⁶⁷Ga in the p3/2–f5/2–p1/2 shell model with a surface delta force, spin 5/2

⁶⁷Ga is modelled as three protons and eight neutrons outside an inert ⁵⁶Ni core, in the finite basis of the orbits 1p3/2, 0f5/2 and 1p1/2 at ε = 0, 0.8 and 1.1 MeV. They interact only through the surface delta force −4πA δ(Ω₁₂), with all radial integrals set to 1 and A = 0.5 MeV for pairs of isospin 0 and 0.4 MeV for isospin 1. Bound E, the lowest of the 2,361 levels with spin I = 5/2.

Bounds are rounded outwards (lower ones down, upper ones up). Gaps come from the printed numbers, and each set of other percentages is rounded to sum to 100%, counting any unlisted rest.

Diagonal elements of the interaction V, in MeV:
p3/2–p3/2, J = 0…3: −0.80, −0.60, −0.16, −0.60
p3/2–f5/2, J = 1…4: −1.80, −0.71, −0.37, −0.71 (T = 0) and 0, −0.14, 0, −0.46 (T = 1)
p3/2–p1/2, J = 1, 2: −1.00, −0.60 (T = 0) and 0, −0.32 (T = 1)
f5/2–f5/2, J = 0…5: −1.20, −0.81, −0.27, −0.46, −0.11, −0.71
f5/2–p1/2, J = 2, 3: −0.40, −1.00 (T = 0) and −0.48, 0 (T = 1)
p1/2–p1/2, J = 0, 1: −0.40, −0.50
Between J = 0 pairs in p3/2, f5/2, p1/2, V ≈ [−0.80, −0.98, −0.57; −0.98, −1.20, −0.69; −0.57, −0.69, −0.40].

Average over all determinants of protons (p3/2)³, neutrons (p3/2)⁴ (f5/2)⁴. Pair counts times means of the unrounded V, isospin 0 then 1, are 7.5·(−0.600) + 13.5·(−0.267) for p3/2–p3/2, 6·(−0.750) + 22·(−0.200) for p3/2–f5/2 and 6·(−0.240) for f5/2–f5/2. With Σε = 3.2, this centroid, taken without regard to spin, is −15.24.

H is the sum over 55 pairs of V + (ε₁ + ε₂)/10, whose lowest eigenvalues, with their (J, T), are at least −2.885 (1, 0), −2.287 (0, 1), −1.632 (1, 0) and −1.600 (2, 0). So E ≥ 55·(−2.885) ≥ −158.68. By Sasaki's bound one pair state holds at most (11 − 1)/2 = 5 pairs, so filling the multiplets gives E ≥ 15·(−2.885) + 15·(−2.287) + 15·(−1.632) + 10·(−1.600) ≥ −118.06.

Minimizing ⟨H⟩ over two-body density matrices that obey necessary conditions gives a lower bound. Coupled to good angular momentum, the matrix has 63 entries, with ⟨I²⟩ = 35/4 (which fixes the spin only on average) and ⟨T²⟩ ≥ 35/4. D, Q and G require ⟨O†O⟩ ≥ 0 for O = aa, a†a† and a†a, and T1 and T2 require ⟨O†O + OO†⟩ ≥ 0 for a†a†a† and a†a†a, in blocks labelled by the rank and isospin of O. Where a row's optimum clearly violates a block not yet imposed, one is named. The last row gives up isospin averaging, to fix exactly Z = 3 valence protons.
conditions | blocks, largest size | E ≥ | gap | violated eigenvalue | time
D | 10, 5 | −83.38 | 1150% | G(1, 0): −2.8 | 30 ms
DQ | 20, 5 | −83.12 | 1146% | G(1, 0): −3.2 | 50 ms
DG | 22, 8 | −30.73 | 184% | T2(1/2, 1/2): −0.29 | 70 ms
DQG | 32, 8 | −30.73 | 184% | T2(1/2, 1/2): −0.29 | 80 ms
+T1 | 45, 22 | −28.03 | 135% | T2(3/2, 1/2): −0.17 | 0.2 s
+T2 | 60, 66 | −24.18 | 64% | – | 1 s
+sharp Z | 64, 130 | −22.00 | 24% | – | 9.9 s
From above, diagonalization (10,014 states, 0.8 s) gives −20.69. So −22.00 ≤ E ≤ −20.69 MeV, with the lower bound from the +sharp Z row, whose own certificate isn't printed. Gaps to that upper bound are shares of 5.45 MeV, the trial state's gain below the centroid.

In the trial state, the DQG certificate's squares make up its gap of 10.04 MeV (G 90%, D 10%). Of its 12 G blocks, these matter most. Listed, from unrounded values, are the lowest eigenvalue at the DQ optimum, the MeV lost if the block is dropped, its squares' value in the trial state, and the main transitions in its leading square (where that is well determined).
block | eigenvalue | loss | value | transitions
(1, 0) | −3.15 | 6.7 | 0.28 | 53% f5/2→p3/2, 20% p3/2→p3/2, 15% p1/2→p1/2
(2, 1) | −0.68 | 3.0 | 2.76 | 28% f5/2→p1/2, 27% p1/2→p3/2, 17% f5/2→p3/2
(3, 0) | −2.02 | 2.6 | 0.96 | 37% p1/2→f5/2, 25% f5/2→f5/2, 23% f5/2→p1/2
(1, 1) | −1.16 | 1.8 | 2.61 | 30% f5/2→p3/2, 29% p3/2→f5/2, 26% f5/2→f5/2
(2, 0) | −3.02 | 1.2 | 0.69 | 23% p1/2→p3/2, 23% f5/2→p3/2, 18% p3/2→f5/2
(4, 1) | −0.27 | 0.046 | 0.40 | 40% f5/2→p3/2, 39% p3/2→f5/2, 21% f5/2→f5/2
(3, 1) | −0.53 | 0.035 | 1.22 | 30% f5/2→f5/2, 29% p1/2→f5/2, 22% f5/2→p1/2
(0, 0) | 1.17 | 0.027 | 0.06 | –

The orbits' occupations (uncertified), and the number of pairs in the fullest J = 0 isotriplet:
optimum | p3/2 | f5/2 | p1/2 | pairs
DQ | 4.00 | 5.01 | 1.99 | 24.83
DQG | 3.76 | 5.59 | 1.66 | 1.33
+T1 | 4.37 | 5.43 | 1.21 | 1.30
+T2 | 5.09 | 4.61 | 1.30 | 2.05
diagonalization | 4.93 | 4.85 | 1.22 | 2.08

With ⟨H⟩ ≤ −20.69 added, the last rung proves that the lowest state has, on average, 2.94 to 6.39 nucleons in p3/2, 3.04 to 6.75 in f5/2 and 0.28 to 2.79 in p1/2. So p3/2 holds at least 0.61 fewer than the 7 of simple filling.